Moment hierarchy for the spin-1 Heisenberg model on a 4/9-depleted body-centred cubic lattice, J = (−0.5, −1, 0.6, 1)

Spins 1 sit on an infinite body-centred cubic lattice with 4/9 of its sites removed. Its 3D cell has five sites (A1, A2, B1, B2, C), and B1(−1,0,0) is B1 shifted by (−1,0,0) cells. Each cell's nine bonds form four symmetry classes:
class 1, J₁ = −0.5: A1–B1, A1–B1(−1,0,0), A2–B2, A2–B2(1,0,0) (making chains)
class 2, J₂ = −1: A1–B2, A2–B1 (making dimers)
class 3, J₃ = 0.6: A1–A2(0,0,1) (making dimers)
class 4, J₄ = 1: A1–C(0,−1,1), A2–C (making three-site paths)
H = Σ J Sᵢ·Sⱼ counts each bond once, with ħ = 1. Bound the ground-state energy per site, e.

Bounds and proved ranges are rounded outwards (lower ends down, upper ends up), and a tiny safety margin can shift even round values. Gaps and percentages come from the printed numbers.

Let c₁, c₂, c₃, c₄ be the means of ⟨S·S⟩ over each class. Then e = −0.4 c₁ − 0.4 c₂ + 0.12 c₃ + 0.4 c₄. Adding angular momenta shows −c₁ ≥ −1 on a bond, −c₂ ≥ −1 on a bond, c₃ + c₄ ≥ −3 on a two-arm star (A1, A2(0,0,1), C(0,−1,1)) and 2c₄ ≥ −3 on a two-arm star (C, A2, A1(0,1,−1)). Multiplying by 0.4, 0.4, 0.12 and 0.14 and summing gives e ≥ −1.5800.

Any state bounds e from above. These repeat a unit along the given cell vectors, perhaps with commuting or disjoint gates on top, so that interval arithmetic can evaluate them on the infinite lattice.
optimized unit | repeated by | e ≤
ten unentangled spins | (1,0,0) (1,−1,1) (0,1,1) | −1.32 + 10⁻⁶
ten spins with 18 commuting gates exp(−iθSᶻSᶻ), one a bond, in local axes | (1,0,0) (1,−1,1) (0,1,1) | −1.4108
two 10-site clusters | (2,0,0) (1,1,1) (1,−1,1) | −1.4177
one 10-site cluster joined by two 3-site gates | (1,0,0) (1,−1,1) (0,1,1) | −1.4239

The matrix ⟨P†Q⟩ over any list of operators is positive semidefinite in every state. A ground state averaged over symmetries keeps its energy, so entries can be equated under translations and 4 point operations, and many vanish or coincide by spin symmetries and time reversal. Optimizing over the remaining entries, or moments, is a semidefinite program, whose dual certificate is verified in interval arithmetic. Lists are centred on A1, B1 and C, with 1 included, and reach is the sum of an operator's sites' distances from the centre, in bonds. For example, with A1, B1, B2 as sites 0 to 2, the matrix's real part, summed over components, includes
P \ Q | S₀ | S₁ | S₂ | iS₀×S₁ | iS₀×S₂
S₀ | 2 | c₁ | c₂ | −c₁ | −c₂
S₁ | c₁ | 2 | ⟨S₁·S₂⟩ | c₁ | 0
S₂ | c₂ | ⟨S₁·S₂⟩ | 2 | 0 | c₂
iS₀×S₁ | −c₁ | c₁ | 0 | 4 − c₁ − ⟨(S₀·S₁)²⟩ | 2⟨S₁·S₂⟩ − Re⟨(S₀·S₁)(S₀·S₂)⟩
iS₀×S₂ | −c₂ | 0 | c₂ | 2⟨S₁·S₂⟩ − Re⟨(S₀·S₁)(S₀·S₂)⟩ | 4 − c₂ − ⟨(S₀·S₂)²⟩

rung | operators added (how many at each centre) | moments | e ≥ | relative gap to −1.4239 | uncertified c₁, c₂, c₃, c₄ | seconds
1 | Sᵢ to reach 1 (6+4+3) | 14 | −2.6401 | 85% | 2.00, 2.00, −2.00, −2.00 | <0.1
2 | Sᵢ to reach 3 (34+32+27) | 162 | −2.6401 | 85% | 2.00, 2.00, −2.00, −2.00 | <0.1
3 | Sᵢ·Sⱼ on bonds to reach 3 (16+15+10) | 242 | −2.6401 | 85% | 2.00, 2.00, −2.00, −2.00 | <0.1
4 | Sᵢ×Sⱼ on bonds to reach 3 (16+15+10) | 371 | −1.4776 | 3.8% | 0.96, 0.97, −1.19, −1.41 | 0.2
5 | rank-2 SᵢSⱼ on bonds to reach 3 (16+15+10) | 371 | −1.4776 | 3.8% | 0.96, 0.97, −1.19, −1.41 | 0.2
6 | products of spins two steps apart to reach 2 (57+39+27) | 940 | −1.4472 | 1.6% | 0.94, 0.96, −1.16, −1.36 | 0.6
7 | three-spin products to reach 2 (40+12+4) | 1189 | −1.4444 | 1.4% | 0.95, 0.96, −1.17, −1.35 | 0.8
8 | Sᵢ to reach 5 (119+114+105); Sᵢ×Sⱼ on bonds to reach 5 (41+36+30) | 4260 | −1.4392 | 1.1% | 0.94, 0.96, −1.14, −1.35 | 29
Rank 2 is the symmetric traceless part of the tensor product, and pairs two steps apart get all three products. Three-spin products live on connected triples, as Sᵢ(Sⱼ·Sₖ) and Sᵢ·(Sⱼ×Sₖ). The levels of a bond require −c₁ ≥ −1, but rungs 1, 2 and 3 have −2.00, −2.00 and −2.00. Rung 4 has −0.96. Here and below, a list inherits the bound of any list that it contains, where that is higher than its own solve gave.

Starting from rung 7's −1.4444, each group of operators is either dropped or extended by one shell, and the extensions' gains were used to choose rung 8:
operators | e ≥ if dropped | next reach (how many) | moments | e ≥ if extended
Sᵢ | −1.4661 | 4 (69+63+55) | 2087 | −1.4413
Sᵢ·Sⱼ on bonds | −1.4498 | 5 (41+36+30) | 1611 | −1.4443
Sᵢ×Sⱼ on bonds | −1.4648 | 5 (41+36+30) | 2026 | −1.4420
rank-2 SᵢSⱼ on bonds | −1.4445 | 5 (41+36+30) | 2448 | −1.4444
products of spins two steps apart | −1.4558 | not run | – | –
three-spin products | −1.4472 | 3 (84+60+36) | 2244 | −1.4430
Dropping Sᵢ costs most, 0.0217 or 106% of that rung's gap. Of the extensions that were run, that of Sᵢ gains most, 0.0031 or 15% of that rung's gap.

Rung 8 raises the −1.5800 worked out above to −1.4392, with a separate certificate that isn't printed. So −1.4392 ≤ e ≤ −1.4239, which is 0.1039 to 0.1192 below the unentangled state's −1.32. Quantum Monte Carlo on 960 sites at temperature 1/20 gives an uncertified −1.4289 ± 0.0002, 67% of the way from the lower bound to the upper. Minimizing and maximizing a mean under rung 7 and e ≤ −1.4239 bounds it too.
symmetry-averaged mean | rung 8, uncertified | best trial state | proved range
c₁ | 0.944 | 0.933 | 0.854 to 0.991
c₂ | 0.962 | 0.962 | 0.880 to 0.998
c₃ | −1.143 | −1.085 | not run
c₄ | −1.349 | −1.339 | −1.441 to −1.216
S·S on A1–C(0,0,1) (2 steps) | 0.890 | not run | 0.632 to 0.996
S·S on A1–A2 (2 steps) | 0.873 | not run | 0.656 to 0.982
S·S on A1–C (3 steps) | −0.836 | not run | −1.105 to −0.471
S·S on A1–A1(0,1,0) (3 steps) | −0.922 | not run | not run
S·S on A1–B1(0,1,0) (4 steps) | −0.964 | not run | not run

At other values of the spin S, rung 7 and a state with commuting gates, its repeating unit and angles chosen afresh for each row, give these bounds, beside the rung's uncertified means, all divided by S²:
S | e/S² ≥ | e/S² ≤ | relative gap | c₁ | c₂ | c₃ | c₄ | S·S on A1–C(0,0,1)
1/2 | −1.5931 | −1.5279 | 4.3% | 0.89 | 0.92 | −1.36 | −1.77 | 0.83
3/2 | −1.3995 | −1.3783 | 1.5% | 0.97 | 0.98 | −1.11 | −1.22 | 0.94
2 | −1.3784 | −1.3629 | 1.1% | 0.98 | 0.98 | −1.08 | −1.16 | 0.95
5/2 | −1.3661 | −1.3539 | 0.90% | 0.98 | 0.99 | −1.06 | −1.13 | 0.96
3 | −1.3581 | −1.3481 | 0.74% | 0.98 | 0.99 | −1.05 | −1.11 | 0.97